Choosing moments to bound the energy of a seven-site cluster with 11 bonds in the Hubbard model

The seven sites have one orbital each, and the 11 bonds are 1–2–3–4–5–6, 1–3, 1–6, 3–5, 3–6, 3–7 and 5–7. The Hamiltonian is H = −t Σ hᵢⱼ + U Σ nᵢ↑nᵢ↓, where hᵢⱼ = Σσ (c†ᵢσ cⱼσ + h.c.) hops along a bond. Here t = 1 and U = 8, so energies are in units of t.

E₀ is the lowest energy of this finite lattice model with seven electrons. Which of nine families of constraints raise a lower bound on it most?

Bounds are rounded outwards (lower ones down, upper ones up). Unless stated otherwise, gaps and percentages come from the printed numbers.

The one-electron levels are −3.510, −1.187, −0.127, 0, 1.146, 1.541 and 2.137, so seven free electrons leave an open shell, with one in the orbital at 0, at a total of −9.65. With the interaction, the best determinant found gives E₀ ≤ −2.1707, and a Lanczos vector of spin 1/2 over 1225 determinants gives E₀ ≤ −2.6734. Their difference, 0.5027, serves as the correlation energy.

A ground state chosen with total Sᶻ = ½ makes the matrix ⟨A†B⟩ positive semidefinite for A, B in any list of operators, and has ⟨A†(Σnᵢ − 7)⟩ = ⟨A†(Sᶻ − ½)⟩ = 0, so the least ⟨H⟩ under these conditions is a lower bound. The first list has 1, cᵢσ, nᵢ, nᵢ↑nᵢ↓, cᵢ↑cᵢ↓, the spins Sᵢ and their adjoints. Averaging over the symmetry (4↔7) leaves 223 unknown moments, and the bound is −9.3116. No state has the optimal moments found. They make site 3 empty, single and double with probabilities p₀ = 0.000, p₁ = 1.000 and p₂ = 0.000, for which Cauchy–Schwarz limits √(⟨h₁₃⟩² + ⟨h₂₃⟩² + ⟨h₃₄⟩² + ⟨h₃₅⟩² + ⟨h₃₆⟩² + ⟨h₃₇⟩²) to √(8p₁)(√p₀ + √p₂) = 0.00, yet they have √(0.650² + 1.269² + 0.856² + 0.648² + 0.148² + 0.856²) = 1.98.

At site 1 the equations of motion are
  [c₁↑, H] = −c₂↑ − c₃↑ − c₆↑ + 8n₁↓c₁↑,
  [n₁↓c₁↑, H] = 8n₁↓c₁↑ − (n₁↓c₂↑ − S⁻₁c₂↓ + c†₂↓c₁↑c₁↓) − (n₁↓c₃↑ − S⁻₁c₃↓ + c†₃↓c₁↑c₁↓) − (n₁↓c₆↑ − S⁻₁c₆↓ + c†₆↓c₁↑c₁↓).
They suggest some of these nine candidates, each taken together with adjoints, spin-rotated images and i ↔ j:
- Hubbard operators: nᵢ↓cᵢ↑ on the 7 sites
- bond hops: c†ᵢσ cⱼσ′ on the 11 bonds
- spin-dressed electrons: Sᶻᵢcⱼ↑ + S⁻ᵢcⱼ↓ on the 11 bonds
- charge-dressed electrons: nᵢcⱼ↑ on the 11 bonds
- spin twists: Sᵢ×Sⱼ on the 11 bonds
- spin-dressed Hubbard operators: Sᶻᵢ(nⱼ↓ − ½)cⱼ↑ + S⁻ᵢ(nⱼ↑ − ½)cⱼ↓ on the 11 bonds
- distant spin dressings: Sᶻᵢcₖ↑ + S⁻ᵢcₖ↓ on the 10 pairs i, k two bonds apart
- distant hops: c†ᵢσ cₖσ′ on the 10 pairs i, k two bonds apart
- three-site density matrices: ρ ⪰ 0 on the 20 connected triples

Each round tries every candidate left. The table gives the share of the remaining gap that it closes, and the best is kept. A row ends when its family is kept. We stop after four rounds. Figures for sets whose bounds aren't printed use unrounded values.

candidate | round 1 | round 2 | round 3 | round 4
Hubbard operators | 81% | 55% | 26%
bond hops | 83% | 57%
spin-dressed electrons | <0.1% | 35% | 25% | 54%
charge-dressed electrons | 70% | 19% | 1% | 6%
spin twists | 0% | 8% | 8% | 9%
spin-dressed Hubbard operators | 0.2% | 12% | <0.1% | 29%
distant spin dressings | 0% | 7% | 0% | 7%
distant hops | 21% | 6% | 17% | 13%
three-site density matrices | 83%

round | added | moments | largest block | seconds for the kept set | E₀ ≥ | gap/correlation energy
1 | three-site density matrices | 2654 | 17 | 11 | −3.8286 | 230%
2 | bond hops | 2872 | 53 | 15 | −3.1752 | 100%
3 | Hubbard operators | 2872 | 53 | 14 | −3.0424 | 73%
4 | spin-dressed electrons | 3048 | 53 | 15 | −2.8446 | 34%

The spin-dressed electrons work together with the three-site density matrices: they raise the bound by under 0.001 in round 1, but by 0.402 in round 2. Once the three-site density matrices are in, the gain from bond hops falls from 5.480 to 0.6534. Leaving one family out of the final set multiplies its gap by 1.67 (three-site density matrices), 1.02 (bond hops), 2.2 (Hubbard operators) and 2.2 (spin-dressed electrons).

Here are some uncertified moments of the optima found, beside the symmetry-averaged trial state's.

moment | round 1 | round 2 | round 4 | trial state
⟨n₁⟩ | 0.997 | 1.000 | 1.000 | 1.002
⟨n₂⟩ | 1.000 | 0.997 | 0.998 | 0.992
⟨n₃⟩ | 1.001 | 1.006 | 1.013 | 1.026
⟨n₄⟩ | 1.003 | 0.998 | 0.996 | 0.992
⟨n₅⟩ | 0.998 | 1.007 | 1.006 | 1.010
⟨n₁↑n₁↓⟩ | 0.056 | 0.052 | 0.046 | 0.041
⟨n₂↑n₂↓⟩ | 0.050 | 0.040 | 0.036 | 0.030
⟨n₃↑n₃↓⟩ | 0.070 | 0.062 | 0.069 | 0.068
⟨n₄↑n₄↓⟩ | 0.052 | 0.036 | 0.030 | 0.027
⟨n₅↑n₅↓⟩ | 0.065 | 0.057 | 0.055 | 0.050
⟨h₁₂⟩ | 0.836 | 0.656 | 0.579 | 0.623
⟨h₁₃⟩ | 0.308 | 0.288 | 0.264 | 0.112
⟨h₁₆⟩ | 0.822 | 0.760 | 0.692 | 0.636
⟨h₂₃⟩ | 0.548 | 0.587 | 0.601 | 0.515
⟨h₃₄⟩ | 0.578 | 0.572 | 0.541 | 0.530
⟨S₁·S₂⟩ | −0.444 | −0.348 | −0.331 | −0.432
⟨S₁·S₃⟩ | 0.039 | 0.023 | 0.020 | 0.140
⟨S₁·S₆⟩ | −0.394 | −0.428 | −0.414 | −0.425
⟨S₂·S₃⟩ | −0.198 | −0.265 | −0.339 | −0.305

The mean occupations per one-electron orbital, each rounded on its own, are:

level | round 1 | round 2 | round 4 | trial state
−3.510 | 1.954 | 1.760 | 1.691 | 1.665
−1.187 | 1.676 | 1.537 | 1.457 | 1.410
−0.127 | 0.990 | 1.155 | 1.216 | 1.117
0.000 | 1.025 | 1.019 | 1.000 | 1.000
1.146 | 0.602 | 0.577 | 0.585 | 0.616
1.541 | 0.664 | 0.658 | 0.675 | 0.823
2.137 | 0.088 | 0.295 | 0.376 | 0.369

With the multipliers checked in interval arithmetic, the families kept give −2.8446 ≤ E₀ ≤ −2.6734. For other values of U, here is the bracket with the first list and Hubbard operators, and the share of it that one more family closes. Families that would need 1800 moments or more in the original model are left out.

U | −8 | −2 | 1 | 2 | 4 | 16
E₀ ≤ | −28.836 | −13.551 | −8.058 | −6.682 | −4.583 | −1.439
E₀ ≥ | −30.147 | −13.937 | −8.180 | −7.119 | −5.651 | −2.347
bond hops | 15% | 23% | 24% | 24% | 21% | 23%
spin-dressed electrons | 11% | 23% | 61% | 64% | 64% | 83%
charge-dressed electrons | 31% | 31% | 34% | 25% | 17% | 14%
spin twists | 0% | 0% | 0% | 0% | 0% | 0%
spin-dressed Hubbard operators | 5% | 9% | 15% | 15% | 16% | 66%
distant spin dressings | 7% | 17% | 46% | 37% | 21% | 7%
distant hops | 0.3% | 1% | 0% | 0% | 0% | 0%